Bounds on the magnetization curve of the spin-1/2 Heisenberg antiferromagnet on the line graph of the kagome lattice, J = (1/4, 1, 1/3)

Spins 1/2 sit on the infinite line graph of the kagome lattice (a site on each of its bonds, with two sites joined if those bonds meet). Its 2D cell has six sites (A1 to A6), and A2(0,1) is A2 shifted by (0,1) cells. Each cell's 18 bonds form three symmetry classes:
class 1, J₁ = 1/4: A1–A3, A1–A5, A2–A4, A2–A6, A3–A5, A4–A6 (making triangles)
class 2, J₂ = 1: A1–A2, A1–A2(0,1), A3–A4, A3–A4(1,0), A5–A6(1,0), A5–A6(0,1) (making chains)
class 3, J₃ = 1/3: A1–A4, A1–A6(0,1), A2–A3, A2–A5(0,−1), A3–A6(1,0), A4–A5(−1,0) (making hexagons)
H = Σ J Sᵢ·Sⱼ − h Σ Sᶻᵢ counts each bond once, with ħ = 1. Bound the ground-state energy per site e at every h ≥ 0, and the field h* at which all spins become polarized.

Decimal bounds and ranges are rounded outwards (lower ends down, upper ends up). Gaps and the trial energy's size come from the rounded bounds.

Let c₁, c₂, c₃ be the mean of ⟨S·S⟩ over each class, and m that of ⟨Sᶻ⟩. Then e = (1/4)c₁ + c₂ + (1/3)c₃ − hm. A piece with total spin T has Tᶻ ≤ T, so any rising line under its levels, plotted against T, is an operator inequality in Tᶻ. Averaged over the piece's symmetry copies, it holds for these means in any state. S₁, S₂, … are a piece's spins as listed, and a sum of spins shares its letter with its quantum number.

The bond A1–A3 has levels −3/4, 1/4 at T = 0, 1, so c₁ ≥ max[−3/4, 2m − 3/4].
The bond A1–A2 likewise gives c₂ ≥ max[−3/4, 2m − 3/4].
The bond A1–A4 likewise gives c₃ ≥ max[−3/4, 2m − 3/4].
(a) On the triangle {A1, A2, A4}, T = S₁+S₂+S₃ gives S₁·S₂ + S₁·S₃ + S₂·S₃ = (1/2)T(T+1) − 9/8. Its lowest level for each T is −3/4, 3/4 at T = 1/2, 3/2, and Tᶻ averages to 3m. So
  c₁ + c₂ + c₃ ≥ max[−3/4, (9/2)m − 3/2].
(b) On the 5-site piece {A1, A2(0,1), A2, A3, A4}, K = S₃+S₄+S₅, L = S₂+K and T = S₁+L give 3S₁·L + S₃·S₄ + S₃·S₅ + S₄·S₅ = (3/2)T(T+1) − (3/2)L(L+1) + (1/2)K(K+1) − 9/4. Its lowest level for each T is −15/4, −15/4, 15/4 at T = 1/2, 3/2, 5/2, and Tᶻ averages to 5m. So
  4c₁ + 7c₂ + 4c₃ ≥ max[−15/4, (75/2)m − 15].
(c) On the two-arm star {A1, A2, A2(0,1)}, K = S₂+S₃ and T = S₁+K give S₁·K = (1/2)T(T+1) − (1/2)K(K+1) − 3/8. Its lowest level for each T is −1, 1/2 at T = 1/2, 3/2, and Tᶻ averages to 3m. So
  2c₂ ≥ max[−1, (9/2)m − 7/4].

Minimizing e under these, with c₁ ≤ 1/4, c₂ ≤ 1/4, c₃ ≤ 1/4 and |m| ≤ 1/2, gives a broken line:
h | optimal c₁, c₂, c₃ | optimal m | e ≥
0 to 5/6 | 1/4, −1/2, −5/16 | 1/8 | −13/24 − (1/8)h
5/6 to 31/24 | 1/4, −19/44, −19/44 | 7/44 | −271/528 − (7/44)h
31/24 to 67/24 | 3/32, −3/8, −3/8 | 3/16 | −61/128 − (3/16)h
above 67/24 | 1/4, 1/4, 1/4 | 1/2 | 19/48 − (1/2)h
As e is concave in h, and its slope is at least −1/2, only the corners need proof, each by a positive combination of the inequalities:
  h = 0: e = (1/12)(−c₁) + (1/12)(4c₁ + 7c₂ + 4c₃) + (5/12)c₂ ≥ −1/48 − 5/16 − 5/24 = −13/24
  h = 5/6: e = (1/12)(−c₁) + (5/12)(c₂ − 2m) + (1/12)(4c₁ + 7c₂ + 4c₃) ≥ −1/48 − 5/16 − 5/16 = −31/48
  h = 31/24: e = (9/16)(c₂ − 2m) + (1/12)(c₃ − 2m) + (1/16)(4c₁ + 7c₂ + 4c₃) ≥ −27/64 − 1/16 − 15/64 = −23/32
  h = 67/24: e = (3/4)(c₂ − 2m) + (1/12)(c₃ − 2m) + (1/8)(2c₁ + 2c₂ + 2c₃ − 9m) ≥ −9/16 − 1/16 − 3/8 = −1

Trial states give upper bounds. In the cone state the spins have azimuth 0° at A1, 180° at A2, 0° at A3, 180° at A4, 0° at A5, 180° at A6 in every cell, and one polar angle θ. So e ≤ −(13/48) sin²θ + (19/48) cos²θ − (1/2)h cos θ, which is least at cos θ = (3/8)h, up to 1.
State 1 has A1, A3 and A5 down and the rest up: c₁ = 1/4, c₂ = −1/4, c₃ = −1/4 and m = 0, so e ≤ −13/48.
State 2 has all spins up: c₁ = 1/4, c₂ = 1/4, c₃ = 1/4 and m = 1/2, so e ≤ 19/48 − (1/2)h.

The pieces are added one at a time below. Gaps are relative to 0.270, the size of the trial energy at h = 0. The last column is what the inequalities allow once e is at most the trial energy, before that is rounded.
h | e ≥ from bonds | with (a) | with (b) | with (c) | e ≤ | gap | m over its saturated value
0 | −1.188 | −0.771 | −0.646 | −0.542 | −0.270 (state 1) | 101% | ≤ 0.53
0.5 | −1.188 | −0.771 | −0.646 | −0.605 | −0.294 (cone) | 115% | ≤ 0.62
1 | −1.188 | −0.771 | −0.673 | −0.673 | −0.364 (cone) | 114% | ≤ 0.71
1.5 | −1.188 | −0.792 | −0.758 | −0.758 | −0.481 (cone) | 103% | ≤ 0.81
2 | −1.188 | −0.869 | −0.852 | −0.852 | −0.645 (cone) | 77% | 0.10 to 0.90
2.5 | −1.188 | −0.952 | −0.946 | −0.946 | −0.856 (cone) | 33% | 0.25 to 0.99

Above h = 67/24 the lower bound equals the polarized state's energy, so h* ≤ 67/24. The cone is lower than that state up to h = 8/3. So 2.666 ≤ h* ≤ 2.792.